Sums of squares for a spin-½ chain of period two with XXZ, ZX and ZZ terms

Each cell n ∈ ℤ has two spins ½, with Pauli matrices (Xₙ, Yₙ, Zₙ) and (X′ₙ, Y′ₙ, Z′ₙ), and

H = Σₙ [−X′ₙXₙ₊₁Z′ₙ₊₁ + 1.5 Z′ₙXₙ₊₁ + 0.5 Z′ₙZₙ₊₁].

Bound the ground-state energy per cell, e, by writing H as a constant plus squares.

Bounds are rounded outwards (lower ones down, upper ones up). Gaps come from the printed numbers.

Term by term, e ≥ −3. Anticommuting terms do better, with a term shared among its translates where that helps: (1.5Z′₁X₂ + 0.5Z′₁Z₂)² = 2.5 and (−0.5X′₁X₂Z′₂ − 0.5X′₂X₃Z′₃)² = 0.5, so e ≥ −√2.5 − √0.5 ≥ −2.289.

A square A†A has a nonnegative mean, and a Pauli string's lies in [−1, 1]. Write ≃ for equality once summed over translates.
A = 4 + 3Z′₁X₂ + Z′₁Z₂ − 2X′₁X₂Z′₂ has A†A = 30 + 24Z′₁X₂ + 8Z′₁Z₂ − 16X′₁X₂Z′₂ + 4Y′₁Y₂Z′₂.
The summand of H is then ≃ 0.0625 A†A − 1.875 − 0.25 Y′₁Y₂Z′₂, so e ≥ −1.875 − 0.25 = −2.125.

Matrix-product states of bond dimension χ give e ≤ −1.958 (χ = 2) and −1.967 (χ = 4 to 32). The best product state found has −1.801, which puts the correlation energy at about 0.166. Gaps to −1.967 below are fractions of that.

A semidefinite program finds the best squares built from all strings, of limited length, in a window of sites (ordered 1, 1′, 2, …), with leftover terms of H bounded by their size:

most factors | most sites spanned | window | strings | e ≥ | gap | time
1 | 1 | 4 | 13 | −2.582 | 370% | 0.01 s
1 | 1 | 12 | 37 | −2.582 | 370% | 0.01 s
2 | 2 | 4 | 40 | −2.122 | 93% | 0.02 s
2 | 2 | 10 | 112 | −2.122 | 93% | 0.03 s
2 | 3 | 6 | 100 | −2.122 | 93% | 0.03 s
3 | 3 | 4 | 112 | −2.122 | 93% | 0.02 s
3 | 3 | 6 | 208 | −2.003 | 22% | 0.06 s
2 | 3 | 10 | 184 | −2.122 | 93% | 0.05 s
3 | 3 | 8 | 304 | −1.992 | 15% | 0.09 s
3 | 3 | 12 | 496 | −1.989 | 13% | 0.2 s
3 | 4 | 6 | 397 | −2.003 | 22% | 0.1 s
4 | 4 | 6 | 640 | −2.003 | 22% | 0.2 s
4 | 4 | 8 | 1024 | −1.987 | 12% | 0.6 s

So −1.987 ≤ e ≤ −1.967. The lower bound comes from the row (4, 4, 8), by a separate certificate that is not printed.

uncertified mean | best row's optimum | trial state
X′ₙXₙ₊₁Z′ₙ₊₁ | 0.514 | 0.498
Z′ₙXₙ₊₁ | −0.796 | −0.807
Z′ₙZₙ₊₁ | −0.558 | −0.519
Y′ₙYₙ₊₁Z′ₙ₊₁ | 0.637 | 0.562